Ground-state energy of soft matter in 4 dimensions with the double-Gaussian potential exp(−r²) − 0.5 exp(−4r²)

Identical classical particles lie in 4 dimensions at mean density 1, with the pair energy v(r) = exp(−r²) − 0.5 exp(−4r²). They may coincide. Bound e₀, the infimum of the energy per particle e over all periodic configurations, with any cell and any number of particles in it.

Bounds are rounded outwards (lower ones down, upper ones up). Unless stated otherwise, gaps come from the printed bounds.

Poisson summation gives, for any smooth and rapidly falling radial h,
e = [ĥ(0) − h(0)]/2 + ½ Σ n (v − h)(r) + ½ Σ m ĥ(k),
where n is the mean number of partners at distance r, m ≥ 0 is the Bragg intensity at |k| > 0 (1 for each reciprocal vector of a lattice), and transforms use exp(−2πik·x). The first term is Cohn and Kumar's bound if h ≤ v and ĥ ≥ 0. Numerically v̂(0) = 9.561, and v̂ dips to −0.046 at k = 0.81, so h = v isn't allowed. The D₄ crystal has its first Bragg shell at 1.189, and putting that at the dip would take (1.189/0.81)⁴ = 4.6 particles per site.

The best trial crystal from a wider scan, and four of its rivals, with each pair on a site costing v(0) = 0.5. Both v and e use the unrounded r, and e covers all shells, with the tail bounded.
crystal | per site | first three r (n) on other sites | v(r) | e, at most
D₄ | 8 | 2 (192), 2.828 (192), 3.464 (768) | 0.0183, 0.000335, 6.14×10⁻⁶ | 3.5429
D₄ | 7 | 1.934 (168), 2.736 (168), 3.35 (672) | 0.0237, 0.000562, 1.33×10⁻⁵ | 3.5438
D₄ | 9 | 2.06 (216), 2.913 (216), 3.568 (864) | 0.0144, 0.000206, 2.97×10⁻⁶ | 3.5756
D₄ | 6 | 1.861 (144), 2.632 (144), 3.224 (576) | 0.0313, 0.000980, 3.07×10⁻⁵ | 3.5832
A₄* | 7 | 1.779 (70), 2.179 (140), 2.813 (140) | 0.0422, 0.00867, 0.000366 | 3.6139
Thick alternating slabs of two crystals do better: D₄ with 8 per site (volume 0.99 per particle, e ≤ 3.5800) and D₄ with 7 per site (volume 1.02 per particle, e ≤ 3.4672). The lever rule gives them 2/3 and 1/3 of the particles, so e₀ ≤ 3.5424.

A certificate of degree 3. With x = 0.4πr² and y = πk²/0.4, the transform takes x, x², x³ times e⁻ˣ to 2 − y, 6 − 6y + y², 24 − 36y + 12y² − y³ times 0.4^(−2) e⁻ʸ. So
h = (0.4996 + 0.1378x + 0.08935x² − 0.005346x³) e⁻ˣ has
ĥ = 0.4^(−2) (1.182996 − 0.481444y + 0.025198y² + 0.005346y³) e⁻ʸ.
Interval arithmetic proves h ≤ v and ĥ ≥ 0. It's nearly tight at r = 0 (v = 0.5000, h = 0.4996), r = 2.11 (v = 0.01165, h = 0.01164) and k = 0.73 (ĥ = 0.00013). With ĥ(0) = 7.3937 it gives e₀ ≥ 3.447.

Higher degrees, verified in the same way, with the best of five widths. Gaps are relative to the correlation energy, 1.239, by which the upper bound undercuts the 4.781 of uncorrelated particles. The shells (uncertified) are the first with a weight over 0.001 in the relaxed optimum, the cheapest n, m ≥ 0 that obey Poisson's formula to that degree. No configuration need have them.
degree | x/πr² | r (n) | k (m) | lower bound | gap | seconds (for that width)
3 | 0.4 | 0 (7.34), 2.111 (278) | 0.727 (31.9) | 3.4521 | 7.3% | 0.04
7 | 0.4 | 0 (6.71), 2.012 (209), 3.265 (889) | 0.725 (27), 1.17 (106) | 3.5070 | 2.9% | 0.06
15 | 0.5 | 0 (6.62), 2 (202), 3.147 (595) | 0.725 (26.5), 1.14 (77.4) | 3.5136 | 2.3% | 0.1
27 | 0.4 | 0 (6.62), 2 (201), 3.14 (577) | 0.725 (26.4), 1.138 (75.8) | 3.5139 | 2.3% | 0.2
41 | 0.8 | 0 (6.61), 2 (201), 3.14 (577) | 0.725 (26.4), 1.138 (75.7) | 3.5139 | 2.3% | 0.3
So 3.5139 ≤ e₀ ≤ 3.5424.

The gap, from unrounded values, shell by shell in the best trial state (within a slab, m is multiplied by its density):
crystal, per site | shell | n or m | share of gap
D₄, 8 | r = 0 | 7 | under 0.1%
D₄, 8 | r = 1.995 | 192 | 0.1%
D₄, 8 | k = 0.709 | 24.2 | 9.7%
D₄, 8 | k = 1.003 | 24.2 | 28.8%
D₄, 7 | r = 0 | 6 | under 0.1%
D₄, 7 | r = 1.944 | 168 | 6.1%
D₄, 7 | k = 0.728 | 23.5 | 0.1%
D₄, 7 | k = 1.029 | 23.5 | 8.0%
The density difference between the slabs, which is intensity near k = 0, supplies 2.6%. Farther shells supply 44.6%.

The last h also proves e₀ ≥ 3.7639ρ − 0.25 at every density ρ. If no two particles are closer than r₀, h ≤ v is only needed beyond it, and degree 41 gives e ≥ 3.5253 for r₀ = 0.05 and e ≥ 3.5584 for r₀ = 0.1. So no configuration that keeps all particles 0.1 apart can reach e₀.